³⁷Ar in the d5/2–s1/2–d3/2 shell model with a surface delta force, spin 5/2

³⁷Ar is modelled as ten protons and eleven neutrons outside an inert ¹⁶O core, in the finite basis of the orbits 0d5/2, 1s1/2 and 0d3/2 at ε = 0, 0.9 and 5.1 MeV. They interact only through the surface delta force −4πA δ(Ω₁₂), with all radial integrals set to 1 and A = 1.2 MeV for pairs of isospin 0 and 1 MeV for isospin 1. Bound E, the lowest of the 32 levels with spin I = 5/2.

Bounds are rounded outwards (lower ones down, upper ones up). Gaps come from the printed numbers, and each set of other percentages is rounded to sum to 100%, counting any unlisted rest.

Diagonal elements of the interaction V, in MeV:
d5/2–d5/2, J = 0…5: −3.00, −1.95, −0.69, −1.10, −0.29, −1.71
d5/2–s1/2, J = 2, 3: −0.96, −2.40 (T = 0) and −1.20, 0 (T = 1)
d5/2–d3/2, J = 1…4: −4.32, −1.71, −0.89, −1.71 (T = 0) and 0, −0.34, 0, −1.14 (T = 1)
s1/2–s1/2, J = 0, 1: −1.00, −1.20
s1/2–d3/2, J = 1, 2: −2.40, −1.44 (T = 0) and 0, −0.80 (T = 1)
d3/2–d3/2, J = 0…3: −2.00, −1.44, −0.40, −1.44
Between J = 0 pairs in d5/2, s1/2, d3/2, V ≈ [−3.00, −1.73, −2.45; −1.73, −1.00, −1.41; −2.45, −1.41, −2.00].

Average over all determinants of protons (d5/2)⁶ (s1/2)² (d3/2)², neutrons (d5/2)⁶ (s1/2)² (d3/2)³. Pair counts times means of the unrounded V, isospin 0 then 1, are 21·(−1.543) + 45·(−0.600) for d5/2–d5/2, 12·(−1.800) + 36·(−0.500) for d5/2–s1/2, 15·(−1.800) + 45·(−0.500) for d5/2–d3/2, 3·(−1.200) + 3·(−1.000) for s1/2–s1/2, 5·(−1.800) + 15·(−0.500) for s1/2–d3/2 and 3.75·(−1.440) + 6.25·(−0.667) for d3/2–d3/2. With Σε = 29.1, this centroid, taken without regard to spin, is −152.07.

H is the sum over 210 pairs of V + (ε₁ + ε₂)/20, whose lowest eigenvalues, with their (J, T), are at least −7.018 (1, 0), −5.824 (0, 1), −4.048 (3, 0), −3.896 (2, 0) and −3.795 (1, 0). So E ≥ 210·(−7.018) ≥ −1473.78. By Sasaki's bound one pair state holds at most (21 − 1)/2 = 10 pairs, so filling the multiplets gives E ≥ 30·(−7.018) + 30·(−5.824) + 70·(−4.048) + 50·(−3.896) + 30·(−3.795) ≥ −977.27.

Minimizing ⟨H⟩ over two-body density matrices that obey necessary conditions gives a lower bound. Coupled to good angular momentum, the matrix has 63 entries, with ⟨I²⟩ = 35/4 (which fixes the spin only on average) and ⟨T²⟩ ≥ 3/4. D, Q and G require ⟨O†O⟩ ≥ 0 for O = aa, a†a† and a†a, and T1 and T2 require ⟨O†O + OO†⟩ ≥ 0 for a†a†a† and a†a†a, in blocks labelled by the rank and isospin of O. Where a row's optimum clearly violates a block not yet imposed, one is named.
conditions | blocks, largest size | E ≥ | gap | violated eigenvalue | time
D | 10, 5 | −810.13 | 9112% | G(1, 0): −24 | 20 ms
DQ | 20, 5 | −156.21 | 30% | G(1, 0): −0.033 | 30 ms
DG | 22, 8 | −164.21 | 141% | Q(2, 0): −0.15 | 40 ms
DQG | 32, 8 | −155.81 | 24% | T2(3/2, 1/2): −0.091 | 50 ms
+T1 | 45, 22 | −155.81 | 24% | T2(3/2, 1/2): −0.091 | 0.1 s
+T2 | 60, 66 | −155.59 | 21% | – | 0.6 s
From above, diagonalization (79 states, 30 ms) gives −154.05. So −155.59 ≤ E ≤ −154.05 MeV, with the lower bound from the +T2 row, whose own certificate isn't printed. Gaps to that upper bound are shares of 7.20 MeV, the depth of V's lowest eigenvalue.

In the trial state, the DQG certificate's squares make up its gap of 1.76 MeV (G 69%, Q 31%). Of its 12 G blocks, these matter most. Listed, from unrounded values, are the lowest eigenvalue at the DQ optimum, the MeV lost if the block is dropped, its squares' value in the trial state, and the main transitions in its leading square.
block | eigenvalue | loss | value | transitions
(2, 0) | −0.02 | 0.19 | 0.54 | 37% s1/2→d5/2, 27% d3/2→s1/2, 25% d5/2→s1/2
(1, 0) | −0.03 | 0.058 | 0.67 | 41% d3/2→d5/2, 34% d5/2→d5/2, 16% s1/2→s1/2

The orbits' occupations (uncertified), and the number of pairs in the fullest J = 0 isotriplet:
optimum | d5/2 | s1/2 | d3/2 | pairs
DQ | 11.72 | 3.86 | 5.42 | 3.41
DQG | 11.65 | 3.86 | 5.49 | 3.21
+T1 | 11.65 | 3.86 | 5.49 | 3.21
+T2 | 11.56 | 3.84 | 5.59 | 3.08
diagonalization | 11.15 | 3.73 | 6.12 | 2.66

The lowest level of each of these spins, with the same H, has these two lower bounds and upper bound:
I | DQG | +T2 | E ≤
1/2 | −157.50 | −157.31 | −155.27
3/2 | −156.95 | −156.79 | −156.19
5/2 | −155.81 | −155.59 | −154.05
7/2 | −153.96 | −153.70 | −152.67
9/2 | −151.41 | −151.24 | −148.64
11/2 | −148.20 | −148.20 | −148.18
13/2 | −143.31 | −143.30 | −143.29
These figures can't order I = 1/2 against I = 3/2. Above the I = 3/2 level, I = 5/2 lies at 0.60 to 2.74, I = 7/2 lies at 2.49 to 4.12 and I = 9/2 lies at 4.95 to 8.15 MeV, and I = 11/2 and 13/2 lie above it too. A mixture of the I = 3/2 and 11/2 trial states has the same ⟨I²⟩ as I = 5/2 and an energy of at most −154.93, so no further positivity condition could lift that spin's bound above that energy.